The mixture A₂BC in a one-dimensional trap, with contact forces

Two bosons A of mass 6, one particle B of mass 1 and one particle C of mass 4 move in ℝ, each with p²/2m + ½mx² (ħ = ω = 1). A pair at distance r has V = 0.5δ(r) for AA, V = −δ(r) for AB, V = 2δ(r) for AC and V = −δ(r) for BC. E is the ground-state energy.

Bounds, including those on the pairs' levels, are rounded outwards (lower ones down, upper ones up). The gap and percentages come from the printed numbers.

The total mass is 12 + 1 + 4 = 17. Post's identity makes H − 1/2 a sum of pair terms ½wp² + ½kr² + V, with k = mm′/17 and w = (m + m′)²/(17mm′). For gδ(r) the lowest level is η√(wk), where 2Γ(¾ − η/2)/Γ(¼ − η/2) = −γ and γ = g/(w³k)^¼.
pair | number | k | w | √(wk) | γ | η | level ≥
AA | 1 | 36/17 | 4/17 | 0.7059 | 1.2269 | 0.9479 | 0.6691
AB | 2 | 6/17 | 49/102 | 0.41176 | −2.24842 | −2.48090 | −1.0216
AC | 2 | 24/17 | 25/102 | 0.5882 | 5.267 | 1.3052 | 0.7677
BC | 1 | 4/17 | 25/68 | 0.2941 | −3.04105 | −4.5975 | −1.3522
So E ≥ 0.5 + 0.6691 − 2 × 1.0216 + 2 × 0.7677 − 1.3522 = −0.6909.

The internal kinetic energy of A₂ can be reshared, since any normalized mix of pᵢ − P/N, pⱼ − P′/N′ and two species' relative momentum is conjugate to r, with P and P′ their total momenta. A share s from N bosons of total mass M gives like pairs w = 4s/M, and n unlike pairs √w = Σ√(s(N − 1)²/Mn) + √((M + M′)²/17MM′n). A gives 0.28 (was 12/17) to AA, 0.54 (was 1/17) to AB and 0.18 (was 4/17) to AC (30 ms to optimize).
pair | w, rounded down | √(wk) | γ | η | level ≥
AA | 0.28 × 1/3 ≥ 0.093333 | 0.44457 | 2.4546 | 1.13861 | 0.5061
AB | [√(0.54 × 1/24) + √(169/408)]² ≥ 0.62979 | 0.4715 | −1.83518 | −1.6171 | −0.7625
AC | [√(0.18 × 1/24) + √(8/51)]² ≥ 0.23296 | 0.5735 | 5.472 | 1.3117 | 0.7522
BC | 25/68 ≥ 0.36764 | 0.29411 | −3.041096 | −4.59761 | −1.3523
Now E ≥ 0.5 + 0.5061 − 2 × 0.7625 + 2 × 0.7522 − 1.3523 = −0.3668.

From above take exp(−½Σar²), with a = 1.6 for AA, 1.2 for AB, 0.29 for AC and 0.42 for BC. A pair has ⟨r²⟩ = (1/2)R and ⟨δ⟩ = 1/√(πR), where R is its resistance in a network of conductances a. Modes within A have stiffness 2 × 1.6 + 1 × 1.2 + 1 × 0.29 = 4.69. Energies are rounded up.
pair | R | (1/4)a(1/m + 1/m′) | (1/4)kR | ⟨V⟩ | all such pairs
AA | 2/4.69 ≈ 0.42644 | 0.1334 | 0.2258 | 0.4320 | 0.7912
AB | (1/2)/4.69 + 1/2.6436 ≈ 0.4849 | 0.3500 | 0.0428 | −0.8102 | −0.8348
AC | (1/2)/4.69 + 1/0.93745 ≈ 1.1733 | 0.0303 | 0.4142 | 1.0418 | 2.9726
BC | 1/0.8871 ≈ 1.1273 | 0.1313 | 0.0664 | −0.5313 | −0.3336
With the centre of mass, E ≤ 3.0954.

So −0.3668 ≤ E ≤ 3.0954. The gap 3.4622 is 74% of the trial state's Σ|⟨V⟩| = 4.67, and resharing closed 9% of Post's. Gaussians of the unrounded widths overshoot the reshared levels by totals of 0.2064 for AA, 0.6396 for AB, 1.5069 for AC and 0.9689 for BC, leaving 0.1404 for the trial state's extra kinetic energy and rounding. Whether E is above the free 2 stays open.

Changing only AB gives:
V for AB | A's share to AB | Post | reshared | upper
δ(r) | 0.057 | 2.270 | 2.297 | 5.230
−0.5δ(r) | 0.2 | 0.944 | 0.994 | 3.808
−2δ(r) | 0.878 | −6.965 | −4.863 | 0.988